# Second-order perturbation theory made rigorous with dressed annihilators: one C–N σ bond and two N–H σ bonds of the molecule NC(N)O

The molecule CH₆N₂O (SMILES NC(N)O, with its heavy atoms numbered from the left). Bond lengths in Å: N1–C 1.44; N3–H8 1.01; N3–H9 1.02. We keep 6 electrons in 6 localized RHF/6-31G* orbitals, and freeze the other 28. Filled in the mean field: 1 = σ(N1–C), 2 = σ(N3–H8), 3 = σ(N3–H9). Empty: 4 = σ*(N3–H9), 5 = σ*(N3–H8), 6 = σ*(N1–C). Only the repulsion integrals that round to at least 10 millihartree in size are kept, and the mean field of the others is included in h.

H = Σ h_pq E_pq + ½ Σ (pq|rs) (E_pq E_rs − δ_qr E_ps), where E_pq = a†_p↑ a_q↑ + a†_p↓ a_q↓. It is defined by these rounded integrals, in millihartree, with h_pq = h_qp and (pq|rs) = (qp|rs) = (rs|pq). Any others are zero.
h11 = −2580, h22 = −2948, h33 = −2988, h44 = −1944, h55 = −1906, h66 = −1563, h12 = 36, h13 = −21, h15 = 3, h16 = 88, h23 = −208, h24 = −49, h25 = −332, h26 = 32, h34 = −310, h35 = −26, h36 = −15, h45 = −40, h46 = 24, h56 = 4
(11|11) = 774, (11|22) = 228, (11|33) = 251, (11|44) = 239, (11|55) = 222, (11|66) = 679, (22|22) = 763, (22|33) = 479, (22|44) = 459, (22|55) = 679, (22|66) = 248, (33|33) = 761, (33|44) = 678, (33|55) = 457, (33|66) = 260, (44|44) = 665, (44|55) = 439, (44|66) = 248, (55|55) = 664, (55|66) = 239, (66|66) = 659
(16|16) = 166, (23|23) = 23, (24|24) = 21, (25|25) = 170, (34|34) = 170, (35|35) = 21, (45|45) = 19
(11|15) = 21, (11|16) = 41, (11|25) = 33, (11|26) = 21, (11|34) = 22, (11|35) = −11, (11|56) = 15, (22|15) = −12, (22|16) = −35, (22|23) = 27, (22|25) = 47, (22|26) = −36, (22|34) = 119, (22|35) = 29, (22|56) = −17, (33|16) = −29, (33|23) = 27, (33|24) = 30, (33|25) = 118, (33|26) = −19, (33|34) = 46, (33|36) = 15, (33|56) = −18, (44|16) = −27, (44|23) = 16, (44|24) = 21, (44|25) = 116, (44|26) = −18, (44|34) = 13, (44|36) = 12, (44|56) = −17, (55|15) = −12, (55|16) = −31, (55|23) = 16, (55|25) = 12, (55|26) = −30, (55|34) = 115, (55|35) = 21, (55|56) = −15, (66|15) = 17, (66|25) = 35, (66|26) = 19, (66|34) = 28, (66|35) = −10, (66|56) = 12
(23|24) = 19, (23|25) = 10, (23|34) = 10, (23|35) = 18, (23|45) = 16, (24|35) = 15, (24|45) = 18, (25|34) = 58, (25|56) = −14, (35|45) = 17

Proved bounds are rounded outwards, and the gaps between them come from the printed numbers. Means, estimates and other approximate numbers below are rounded one at a time, so a list of them can miss its exact total in the last digit, and one that shows as zero may just be small.

The aim is to bound the lowest energy E of 6 electrons from below. The plan, which follows Hastings, is to square operators that annihilate the ground state to first order in the repulsion. Write E12 for E_pq with p = 1 and q = 2, n1 = E11, T12 = E12 + E21, a1 = a_1↑ and |A|² = A†A.

## Normal order about the mean field

The mean-field determinant Φ = |222000⟩ has the energy −10948, which is worked out below. Let i and j run over its filled orbitals and a and b over its empty ones, and count holes and excited electrons by x1 = 2 − n1, x2 = 2 − n2, x3 = 2 − n3, x4 = n4, x5 = n5 and x6 = n6. Then
H = −10948 + F + V + V† + W,
where V = ½ Σ (ia|jb) E_ai E_bj excites two electrons:
V = 83 E61² + 10.5 E42² + 15 E42E53 + 85 E52² + 58 E52E43 + 85 E43² + 10.5 E53²
W is the rest of the repulsion, written with operators X_pq (p ≤ q) that give zero on Φ: the de-excitations E_ia, the T_ij and T_ab, and δn_p, which is n_p less its value in Φ. It is Σ (pq|rs) X_pq† X_rs, with a factor ½ on each term in which neither X is a de-excitation. That leaves a one-electron operator F. It is the Fock operator, measured from Φ,
848 x1 + 794 x2 + 790 x3 + 617 x4 + 619 x5 + 645 x6 + 36 T12 − 21 T13 + T16 − 154 T23 + T24 − T25 − T34 − 40 T45 + 24 T46 − 36 T56
less the self-repulsion that W gives to a single hole or excited electron, which is ½ Σ_k (ik|kj) or ½ Σ_c (ac|cb), summed over the orbitals on its own side:
F = 461 x1 + 401 x2 + 398 x3 + 275 x4 + 277.5 x5 + 315.5 x6 + 36 T12 − 21 T13 + T16 − 127 T23 + T24 − T25 − T34 − 40 T45 + 24 T46 − 34.5 T56

## A trial state

H is small enough to diagonalize numerically, so we use the ground state and its energy to choose a short trial state, allowing up to seven configurations and 26 determinants in all. For an upper bound, mix these configurations, where |2↑↓↑↓0⟩ means a†_1↑ a†_1↓ a†_2↑ a†_3↓ a†_4↑ a†_5↓ acting on the vacuum, and so on:
φ1 = |222000⟩
φ2 = |220200⟩
φ3 = |202020⟩
φ4 = |022002⟩
φ5 = |2↑↑↓↓0⟩ − 2|2↑↓↑↓0⟩ + |2↑↓↓↑0⟩ + |2↓↑↑↓0⟩ − 2|2↓↑↓↑0⟩ + |2↓↓↑↑0⟩
φ6 = |200220⟩
φ7 = |020202⟩
The determinant |222000⟩ has the energy −2·2580 − 2·2948 − 2·2988 + 774 + 763 + 761 + 4·228 + 4·251 + 4·479 − 2·23 = −10948. By the Slater–Condon rules, the lower triangle of ⟨φi|H + 10948|φj⟩ is
φ1: 0
φ2: 170, 1868
φ3: 170, 0, 1877
φ4: 166, 0, 0, 2035
φ5: 348, 252, 252, 0, 23952
φ6: 0, 170, 170, 0, 348, 3753
φ7: 0, 166, 0, 170, 0, 0, 3903
Take ψ = 500 φ1 − 44 φ2 − 44 φ3 − 40 φ4 − 6 φ5 + 5 φ6 + 4 φ7. Then ⟨ψ|H + 10948|ψ⟩ = −12180335 and ⟨ψ|ψ⟩ = 255945, so E ≤ −10948 − 12180335/255945 ≤ −10995.5.

For comparison, second-order perturbation theory lowers the energy by Σ (ia|jb)(2 (ia|jb) − (ib|ja))/(ε_a + ε_b − ε_i − ε_j). With the diagonal of the Fock matrix as ε, and one term for each set of orbitals, that is 27556/2986 + 441/2822 + 10876/2820 + 28900/2826 + 28900/2814 + 441/2818 ≈ 33.9. It is an estimate, and not a bound in either direction.

## Dropping the rest of the repulsion

W gives zero on Φ, so dropping it costs nothing at first order. But it has to be nonnegative, and the factor ½, or the rounding of the integrals, can spoil that. Here |E24|² has the coefficient 21, T45² has 9.5 and each of their cross terms 18, whose square is more than the product. Add a little of some |X|², and pay for that out of F, using |E_ia|² ≤ x_i + x_a, δn_p² ≤ 2 x_p, and T_pq² ≤ 2 x_p + 2 x_q for two filled or two empty orbitals. Where W has some to spare, it can give to F instead, because an integer q has q² ≥ ±q. We tune these amounts numerically for the best bound, together with the weights of the squares in the next section.

Since the δn add up to zero, δn6 can be eliminated, and an exact Cholesky factorization of the coefficients then shows that
W + 26 δn4² + 17 δn5² + 19|E15|² + T23² + 30|E24|² + 28|E26|² + 30|E35|² + 12|E36|² + 5 T45² + 12 T56² − 2 δn1² − 35 δn2² − 44 δn3² − 16 δn6² ≥ 0.
The terms after W are at most 17 x1 + 25 x2 + 92 x4 + 117 x5 + 48 x6, which comes out of F.

## Dressing the annihilators

To first order the ground state is (1 − ½ Σ t_iajb E_ai E_bj) Φ, for some amplitudes t. To that order it is annihilated by a_a + θ_a and by a_i† + θ_i, where
θ_a = Σ t_iajb a_i E_bj (summed over i, j, b) and θ_i = −Σ t_iajb a_a† E_bj (summed over a, j, b).
Square each of these with a weight w_p, and add its partner w_p |θ_p†|², and the same for spin down. The squares contain w_p x_p, which comes out of F. Their cross terms add up to exactly V + V† if
t_iajb = (ia|jb)/(w_i + w_a + w_j + w_b).
What remains is the anticommutator w_p (θ†θ + θθ†), in which the partner has cancelled the terms with six fermion operators. To bound it, expand θ = Σ c_m m, where each m is a different product of three operators that create holes or excited electrons. Each m†m + mm† is at most 1. If m and m′ have no factor in common, m† anticommutes with m′. If they share one or two factors, their cross terms are at most ½ |c c′| or |c c′| times the number of holes and excited electrons in the spin orbitals that they don't share.

The constants add up to the second-order formula with w_a in place of ε_a and −w_i in place of ε_i, so the weights should be as large as F allows. Its coefficients of x, after paying for W, are (444, 376, 398, 183, 160.5, 267.5). There are as many holes as excited electrons, so a chemical potential can move any amount from one side to the other. Only the sums w_i + w_a matter, and the tightest limit is about w2 + w5 ≤ 536.5. It can be worth exceeding a limit, but then the leftover one-electron operator goes negative, and that is paid for below. To avoid that, some must also be kept back for the cross terms, and a term b T_pq between two filled or two empty orbitals needs the amounts kept back from them to have a product of about b² or more. We alternate between tuning and adjusting what is kept back for the cross terms, and stop after three adjustments. Tuning the weights numerically, together with the changes to W, gives
w1 = 262, w2 = 154, w3 = 155, w4 = 192, w5 = 154, w6 = 306
The second-order formula then gives 27556/1136 + 441/692 + 10876/655 + 28900/616 + 28900/694 + 441/618 ≈ 130.8.
With Σ for the sum over the two spins, and rounding up,
θ1 = −(166/1136) a6†E61
262 Σ (θ1†θ1 + θ1θ1†) ≤ 11.2
θ2 = −(21/692) a4†E42 − (15/655) a4†E53 − (170/616) a5†E52 − (58/655) a5†E43
154 Σ (θ2†θ2 + θ2θ2†) ≤ 27.7 + 4.2 x2 + 5.4 x3 + 6.7 x4 + 6.1 x5
θ3 = −(58/655) a4†E52 − (170/694) a4†E43 − (15/655) a5†E42 − (21/618) a5†E53
155 Σ (θ3†θ3 + θ3θ3†) ≤ 22.9 + 5 x2 + 3.9 x3 + 5.7 x4 + 6.4 x5
θ4 = (21/692) a2E42 + (15/655) a2E53 + (58/655) a3E52 + (170/694) a3E43
192 Σ (θ4†θ4 + θ4θ4†) ≤ 28.3 + 7.7 x2 + 6.8 x3 + 4.7 x4 + 6.1 x5
θ5 = (170/616) a2E52 + (58/655) a2E43 + (15/655) a3E42 + (21/618) a3E53
154 Σ (θ5†θ5 + θ5θ5†) ≤ 27.8 + 6.3 x2 + 6.9 x3 + 5.4 x4 + 4.3 x5
θ6 = (166/1136) a1E61
306 Σ (θ6†θ6 + θ6θ6†) ≤ 13.1

Subtracting all this leaves the one-electron operator
182 x1 + 198.8 x2 + 220 x3 − 31.5 x4 − 16.4 x5 − 38.5 x6 + 36 T12 − 21 T13 + T16 − 127 T23 + T24 − T25 − T34 − 40 T45 + 24 T46 − 34.5 T56
It is zero in Φ. Filling the lowest eigenvectors of its matrix, with their eigenvalues bounded in exact arithmetic, shows that it is never below −0.4. Hence
E ≥ −10948 − 11.2 − 27.7 − 22.9 − 28.3 − 27.8 − 13.1 − 0.4 = −11079.4

The lower bound is at most 83.9 below the upper bound. Evaluating each nonnegative part in ψ shows where that slack lies.

| part | slack |
| --- | --- |
| the squares of the dressed operators | 54.4 |
| their partners | 1.0 |
| the bounds on the anticommutators | 1.8 |
| the dropped W, and the bounds on the terms added to it | 18.0 |
| the leftover one-electron operator | 8.5 |
| rounding of the total and of the rows above | 0.2 |

We also tried keeping parts of |E16|², |E25|² and |E34|² back from W and dressing them too, but that raised the bound by only about 0.7, so we stay with the simpler proof. For such a try we roughly estimate each de-excitation's gain, and take up to four, in the order of their orbitals, from those whose estimates are over 8% of the largest.

## Result

So −11079.4 ≤ E ≤ −10995.5 is proved for this Hamiltonian. The window is 83.9 millihartree wide, against the 47.5 by which the upper bound lies below the mean-field determinant. Diagonalizing in floating point gives E ≈ −10996.6, which isn't part of the proof.

# The same method for one B–C σ bond and one C–C π bond of vinylborane with its C1–C2–B–H7 dihedral at 60°

Vinylborane (C₂H₅B, SMILES C=CB, with its heavy atoms numbered from the left), turned about its C2–B bond so that the dihedral C1–C2–B–H7 is 60° (from 0°). Bond lengths in Å: C1–C2 1.34; C2–B 1.54. We keep 4 electrons in 4 localized RHF/cc-pVDZ orbitals, and freeze the other 18. Filled in the mean field: 1 = σ(C2–B), 2 = π(C1–C2). Empty: 3 = π*(C1–C2), 4 = σ*(C2–B).

H = Σ h_pq E_pq + ½ Σ (pq|rs) (E_pq E_rs − δ_qr E_ps), where E_pq = a†_p↑ a_q↑ + a†_p↓ a_q↓. It is defined by these rounded integrals, in units of 10 millihartree, with h_pq = h_qp and (pq|rs) = (qp|rs) = (rs|pq). Any others are zero.
h11 = −209, h22 = −154, h33 = −130, h44 = −107, h14 = −19, h23 = 21
(11|11) = 68, (11|22) = 37, (11|33) = 41, (11|44) = 59, (22|22) = 44, (22|33) = 46, (22|44) = 35, (33|33) = 51, (33|44) = 38, (44|44) = 56
(12|12) = 2, (13|13) = 3, (14|14) = 13, (23|23) = 13, (24|24) = 1, (34|34) = 2
(11|14) = 6, (11|23) = −11, (22|14) = 7, (33|14) = 9, (33|23) = −1, (44|14) = 4, (44|23) = −10
(12|13) = −2, (12|24) = 1, (12|34) = −2, (13|24) = −1, (13|34) = 2, (14|23) = −4, (24|34) = −1

The aim is to bound the lowest energy E of 4 electrons from below.

## Normal order about the mean field

The mean-field determinant Φ = |2200⟩ has the energy −470, which is worked out below. Let i and j run over its filled orbitals and a and b over its empty ones, and count holes and excited electrons by x1 = 2 − n1, x2 = 2 − n2, x3 = n3 and x4 = n4. Then
H = −470 + F + V + V† + W,
where V = ½ Σ (ia|jb) E_ai E_bj excites two electrons:
V = 1.5 E31² − E31E42 + 6.5 E41² − 4 E41E32 + 6.5 E32² + 0.5 E42²
W is the rest of the repulsion, written with operators X_pq (p ≤ q) that give zero on Φ: the de-excitations E_ia, the T_ij and T_ab, and δn_p, which is n_p less its value in Φ. That leaves a one-electron operator F. It is the Fock operator, measured from Φ,
69 x1 + 38 x2 + 28 x3 + 67 x4 + T23
less the self-repulsion that W gives to a single hole or excited electron, which is ½ Σ_k (ik|kj) or ½ Σ_c (ac|cb), summed over the orbitals on its own side:
F = 34 x1 + 15 x2 + 1.5 x3 + 38 x4 + T23

## A trial state

H is small enough to diagonalize numerically, so we use the ground state and its energy to choose a short trial state, allowing up to seven configurations and 26 determinants in all. For an upper bound, mix these configurations, where |2↑↓0⟩ means a†_1↑ a†_1↓ a†_2↑ a†_3↓ acting on the vacuum, and so on:
φ1 = |2200⟩
φ2 = |2020⟩
φ3 = |0202⟩
φ4 = |↑↑↓↓⟩ − 2|↑↓↑↓⟩ + |↑↓↓↑⟩ + |↓↑↑↓⟩ − 2|↓↑↓↑⟩ + |↓↓↑↑⟩
φ5 = |0022⟩
φ6 = |2↑↓0⟩ − |2↓↑0⟩
The determinant |2200⟩ has the energy −2·209 − 2·154 + 68 + 44 + 4·37 − 2·2 = −470. By the Slater–Condon rules, the lower triangle of ⟨φi|H + 470|φj⟩ is
φ1: 0
φ2: 13, 69
φ3: 13, 0, 186
φ4: −24, −12, −12, 1644
φ5: 0, 13, 13, −24, 251
φ6: 2, 0, 0, 12, 0, 92
Take ψ = 200 φ1 − 36 φ2 − 14 φ3 + 3 φ4 + 3 φ5 − 4 φ6. Then ⟨ψ|H + 470|ψ⟩ = −148613 and ⟨ψ|ψ⟩ = 41641, so E ≤ −470 − 148613/41641 ≤ −473.56.

For comparison, second-order perturbation theory lowers the energy by Σ (ia|jb)(2 (ia|jb) − (ib|ja))/(ε_a + ε_b − ε_i − ε_j). With the diagonal of the Fock matrix as ε, and one term for each set of orbitals, that is 9/194 + 52/202 + 169/272 + 169/132 + 1/210 ≈ 2.21.

## Dropping the rest of the repulsion

W gives zero on Φ, so dropping it costs nothing at first order. But it has to be nonnegative, and the factor ½, or the rounding of the integrals, can spoil that. Here T12² has the coefficient 1, |E13|² has 3 and each of their cross terms −2, whose square is more than the product. Add a little of some |X|², and pay for that out of F, using |E_ia|² ≤ x_i + x_a, δn_p² ≤ 2 x_p, and T_pq² ≤ 2 x_p + 2 x_q for two filled or two empty orbitals. Where W has some to spare, it can give to F instead, because an integer q has q² ≥ ±q.

Since the δn add up to zero, δn4 can be eliminated, and an exact Cholesky factorization of the coefficients then shows that
W + 0.2 T12² + 1.7|E13|² + 0.9|E24|² + 0.2 T34² − 1.7 δn1² − 0.4 δn2² − 0.6 δn3² − 1.6(δn1 + δn4)² − 1.6(δn2 + δn3)² ≥ 0.
Use (δn1 + δn4)² ≥ x1 − x4 and (δn2 + δn3)² ≥ −x2 + x3. The terms after W are at most −1.2 x1 + 2.5 x2 − 0.1 x3 + 2.9 x4, which comes out of F.

## Dressing the annihilators

The constants add up to the second-order formula with w_a in place of ε_a and −w_i in place of ε_i, so the weights should be as large as F allows. Its coefficients of x, after paying for W, are (35.2, 12.5, 1.6, 35.1). Only the sums w_i + w_a matter, and the tightest limit is about w2 + w3 ≤ 14.1. It can be worth exceeding a limit, but then the leftover one-electron operator goes negative, and that is paid for below. Tuning the weights numerically, together with the changes to W, gives
w1 = 29, w2 = 5.5, w3 = 5.5, w4 = 38
The second-order formula then gives 9/69 + 52/78 + 169/134 + 169/22 + 1/87 ≈ 9.75.
With Σ for the sum over the two spins, and rounding up,
θ1 = −(3/69) a3†E31 + (1/78) a3†E42 − (13/134) a4†E41 + (4/78) a4†E32
29 Σ (θ1†θ1 + θ1θ1†) ≤ 0.91 + 0.21 x1 + 0.29 x2 + 0.41 x3 + 0.37 x4
θ2 = (4/78) a3†E41 − (13/22) a3†E32 + (1/78) a4†E31 − (1/87) a4†E42
5.5 Σ (θ2†θ2 + θ2θ2†) ≤ 3.89 + 0.19 x1 + 0.17 x2 + 0.22 x3 + 0.23 x4
θ3 = (3/69) a1E31 − (1/78) a1E42 − (4/78) a2E41 + (13/22) a2E32
5.5 Σ (θ3†θ3 + θ3θ3†) ≤ 3.91 + 0.34 x1 + 0.33 x2 + 0.18 x3 + 0.2 x4
θ4 = (13/134) a1E41 − (4/78) a1E32 − (1/78) a2E31 + (1/87) a2E42
38 Σ (θ4†θ4 + θ4θ4†) ≤ 1.06 + 0.3 x1 + 0.36 x2 + 0.31 x3 + 0.22 x4

Subtracting all this leaves the one-electron operator
5.16 x1 + 5.85 x2 − 5.02 x3 − 3.92 x4 + T23
It is zero in Φ. Filling the lowest eigenvectors of its matrix, with their eigenvalues bounded in exact arithmetic, shows that it is never below −1.34. Hence
E ≥ −470 − 0.91 − 3.89 − 3.91 − 1.06 − 1.34 = −481.11

The lower bound is at most 7.55 below the upper bound.

| part | slack |
| --- | --- |
| the squares of the dressed operators | 3.98 |
| their partners | 0.26 |
| the bounds on the anticommutators | 0.22 |
| the dropped W, and the bounds on the terms added to it | 1.73 |
| the leftover one-electron operator | 1.35 |
| rounding of the total and of the rows above | 0.01 |

## Dressing the de-excitations too

The squares would vanish on the ground state, to first order, if their amplitudes were right. But moving the pair from 2 to 3 has t ≈ 0.59, against 0.18 in ψ, because its denominator is too small. The dropped W contains (ia|ia) |E_ia|², which repels the state in which both electrons have moved from i to a. So keep a part k |E_ia|² back from W, and dress it as well. Between the occupations (2, 0) and (0, 2) of i and a, |E_ia|² + t (E_ai² + E_ia²) + 2t² is at least the square 2 (t, 1)ᵀ(t, 1), and elsewhere it is nonnegative. That adds 2k to the denominator D = 2 w_i + 2 w_a of this one amplitude. If all of K = (ia|ia) could be kept, the gain would be K²/D − K²/(D + 2K).

| i → a | K | D | estimated gain |
| --- | --- | --- | --- |
| 1 → 3 | 3 | 69 | 0.01 |
| 1 → 4 | 13 | 134 | 0.20 |
| 2 → 3 | 13 | 22 | 4.16 |
| 2 → 4 | 1 | 87 | 0.00 |

But the more is kept, the more it costs to keep the rest of W nonnegative. In this step we consider only the de-excitations whose estimated gains are over 8% of the largest, and at most the first four of those. Try it for 2 → 3. Tuning everything again gives k = 4.1 for 2 → 3.

Since the δn add up to zero, δn4 can be eliminated, and an exact Cholesky factorization of the coefficients then shows that
W − 4.1|E23|² + 1.6 δn4² + 0.2 T12² + 1.7|E13|² + 1.9|E14|² + 0.9|E24|² + 0.2 T34² − 0.9 δn1² − 0.3 δn2² − 0.8 δn3² ≥ 0.
Apart from those kept back, the terms after W are at most 3.1 x1 + x2 + 1.3 x3 + 6.4 x4, which comes out of F.

The weights from the same tuning are
w1 = 24, w2 = 5.2, w3 = 5.2, w4 = 36
for which the second-order formula gives 9/58.4 + 52/70.4 + 169/120 + 169/29 + 1/82.4 ≈ 8.14.
With the new denominators in the θ,
24 Σ (θ1†θ1 + θ1θ1†) ≤ 0.95 + 0.22 x1 + 0.3 x2 + 0.43 x3 + 0.39 x4
5.2 Σ (θ2†θ2 + θ2θ2†) ≤ 2.15 + 0.16 x1 + 0.14 x2 + 0.18 x3 + 0.19 x4
5.2 Σ (θ3†θ3 + θ3θ3†) ≤ 2.18 + 0.29 x1 + 0.28 x2 + 0.15 x3 + 0.17 x4
36 Σ (θ4†θ4 + θ4θ4†) ≤ 1.24 + 0.35 x1 + 0.41 x2 + 0.36 x3 + 0.25 x4
4.1 (|E23|² + (13/29)(E32² + E23²)) ≥ −1.65

Subtracting all this leaves the one-electron operator
5.88 x1 + 7.67 x2 − 6.12 x3 − 5.4 x4 + T23
It is zero in Φ. Filling the lowest eigenvectors of its matrix, with their eigenvalues bounded in exact arithmetic, shows that it is never below −0.99. Hence
E ≥ −470 − 0.95 − 2.15 − 2.18 − 1.24 − 1.65 − 0.99 = −479.16

The lower bound is at most 5.60 below the upper bound.

| part | slack |
| --- | --- |
| the squares of the dressed operators | 1.99 |
| their partners | 0.15 |
| the bounds on the anticommutators | 0.22 |
| the dressed E23 | 0.65 |
| the dropped W, and the bounds on the terms added to it | 1.54 |
| the leftover one-electron operator | 1.04 |
| rounding of the total and of the rows above | 0.01 |

## Result

So −479.16 ≤ E ≤ −473.56 is proved for this Hamiltonian. The window is 5.60 wide (about 56 millihartree), against the 3.56 by which the upper bound lies below the mean-field determinant. Diagonalizing in floating point gives E ≈ −473.63, which isn't part of the proof.